Casimir inequalities for a spin-½ Heisenberg strip with three sites, one triangle and one pentagon per cell

Each cell n ∈ ℤ has spins aₙ, bₙ and cₙ of length ½ (ħ = 1), and

H = Σₙ [3 (aₙ·bₙ + bₙ·aₙ₊₁) + 4 (aₙ·cₙ + cₙ·aₙ₊₂) + 2 bₙ·bₙ₊₁].

Bound the ground-state energy per cell, e, in exact rationals by adding angular momenta.

Bounds and percentage ranges are rounded outwards (lower ends down, upper ends up), but a fraction's decimal after ≈ is rounded to the nearest. The gap and percentages come from the printed bounds.

Averaged over n, let x = ⟨aₙ·bₙ + bₙ·aₙ₊₁⟩/2, y = ⟨aₙ·cₙ + cₙ·aₙ₊₂⟩/2 and z = ⟨bₙ·bₙ₊₁⟩, so that e = 6x + 8y + 2z. A block here is two groups of spins, with one coupling inside each and one between them. The pairs in a group of total length A add up to [A(A + 1) − Σs(s + 1)]/2, and groups of lengths A ≥ B have a scalar product in [−B(A + 1), AB]. A block's lowest level, averaged over its images under the lattice's symmetries, is a linear inequality on the means, and a linear program combines these.

Single bonds give x ≥ −3/4, y ≥ −3/4 and z ≥ −3/4, so e ≥ −9/2 − 6 − 3/2 = −12.

Blocks of three spins:
- b₁·(a₁ + a₂) ≥ −½×(1 + 1), so x ≥ −1/2 (the last optimum had −3/4).
- (b₁ + a₂ + b₂)² ≥ 3/4 (spin ½ or more) puts its three pairs' sum at or above (3/4 − 3×3/4)/2, so 2x + z ≥ −3/4 (was −9/4).
- c₁·(a₁ + a₃) ≥ −½×(1 + 1), so y ≥ −1/2 (was −3/4).
Then e = 2x + 2(2x + z) + 8y ≥ −1 − 3/2 − 4 = −13/2 = −6.5. An optimal point is x = −1/2, y = −1/2, z = 1/4.

Blocks of four spins:
- a₃·(c₁ + b₂ + c₃) ≥ −½×(3/2 + 1), so x + 2y ≥ −5/4 (was −3/2).
Then e = 2(x + 2y) + 2(2x + z) + 4y ≥ −5/2 − 3/2 − 2 = −6. An optimal point is x = −1/4, y = −1/2, z = −1/4. Such blocks of five or six gain nothing in x, y and z alone.

Bring in the uncoupled p = ⟨bₙ·cₙ + cₙ·bₙ₊₁⟩/2, q = ⟨bₙ·cₙ₊₁ + cₙ·bₙ₊₂⟩/2 and r = ⟨cₙ·cₙ₊₂⟩, which must cancel in the end:
- With c₁ + b₂ + b₃ + c₃ of length 0, 1 or 2, 4 a₃·(c₁ + b₂ + b₃ + c₃) + c₁·b₂ + c₁·b₃ + c₁·c₃ + b₂·b₃ + b₂·c₃ + b₃·c₃ is at least 0 − 3/2 = −3/2, −4 − 1/2 = −9/2 or −6 + 3/2 = −9/2, so 8x + 8y + z + 2p + 2q + r ≥ −9/2.
- b₂·(b₁ + b₃) ≥ −½×(1 + 1), so z ≥ −1/2.
- With b₁ + b₂ of length 0 or 1, −2 c₂·(b₁ + b₂) + b₁·b₂ is at least 0 − 3/4 = −3/4 or −1 + 1/4 = −3/4, so z − 2p − 2q ≥ −3/4.
- c₁·c₃ ≤ ½×½, so r ≤ 1/4.
Then e = (3/4)(8x + 8y + z + 2p + 2q + r) + 2y + (1/2)z + (3/4)(z − 2p − 2q) − (3/4)r ≥ −27/8 − 1 − 1/4 − 9/16 − 3/16 = −43/8 = −5.375. An optimal point is x = −1/16, y = −1/2, z = −1/2, p = 0, q = 1/8, r = 1/4.

All two-group blocks of up to six among nine consecutive spins (ordered a₁, b₁, c₁, a₂, …), with 16 unknowns, stay at −43/8. The uncoupled p, q and r were picked with hindsight, by trying subsets of the means in this program's certificate.

From above, take products of blocks in which two groups at full length are coupled to their least total spin. The projection theorem gives the moments, and a bond between blocks has their product. Periods of 1, 2 and 3 cells were searched.
- Single spins, repeated every cell: point a₁ up and b₁, c₁ down. Then x = −1/4, y = −1/4 and z = 1/4, so e ≤ −3.
- Pairs, repeated every two cells: couple a₁ with c₁ to a singlet, so that ⟨a₁·c₁⟩ = −3/4; likewise b₁ with b₂; likewise a₂ with c₂. Then x = 0, y = (−2×3/4 + 2×0)/4 = −3/8 and z = (−3/4 + 0)/2 = −3/8, so e ≤ −15/4 = −3.75.
- Up to five spins, repeated every three cells: couple b₁ with b₂ to a singlet, so that ⟨b₁·b₂⟩ = −3/4; couple c₁ + b₃ + c₃ (spin 3/2) with a₃ to total spin 1, pointing down, so that, for example, ⟨c₁·a₃⟩ = −5/12, ⟨cᶻ₁⟩ = −5/12 and ⟨aᶻ₃⟩ = 1/4; couple a₂ + a₄ (spin 1) with c₂ to total spin ½, pointing up, so that, for example, ⟨a₂·c₂⟩ = −1/2, ⟨aᶻ₂⟩ = 1/3 and ⟨cᶻ₂⟩ = −1/6. Then x = (4×0 − 5/12 − 5/36)/6 = −5/54, y = (−2×5/36 − 2×1/2 − 2×5/12)/6 = −19/54 and z = (−3/4 + 2×0)/3 = −1/4, so e ≤ −209/54 ≈ −3.8704.

Numerically, weighted clusters of 13 spins certify e ≥ −4.961 (1 s for the best cluster tried), and a matrix-product state of bond dimension 32 certifies e ≤ −4.732 (1 s). The gap between the rational bounds −43/8 and −209/54 is 1.50, about 32% of |e| ≈ 4.732. By the numerical bounds, the rational lower bound's own error is 27 to 43% of that gap.

The matrix-product state has x = −0.1580, y = −0.4093, z = −0.2549, p = 0.0759, q = 0.0965 and r = 0.1866 (uncertified). Its excess over −43/8, which includes its own error, is the sum of each inequality's slack times its multiplier:

inequality | slack | multiplier | product
8x + 8y + z + 2p + 2q + r ≥ −9/2 | 0.2381 | 3/4 | 0.1786
y ≥ −1/2 | 0.0907 | 2 | 0.1814
z ≥ −1/2 | 0.2451 | 1/2 | 0.1226
z − 2p − 2q ≥ −3/4 | 0.1503 | 3/4 | 0.1127
r ≤ 1/4 | 0.0634 | 3/4 | 0.0476

These products, from the rounded means, add up to 0.6429.

With coupling J on the z bonds, e = 6x + 8y + Jz. Keep to coupled pairs. Other blocks then matter too:
- a₃·(c₁ + b₂ + b₃ + c₃) ≥ −½×(2 + 1), so x + y ≥ −3/4.

J | optimal x, y, z | e ≥
0 to 3 | −1/4, −1/2, −1/4 | −11/2 − (1/4)J
3 to 16 | −1/8, −1/2, −1/2 | −19/4 − (1/2)J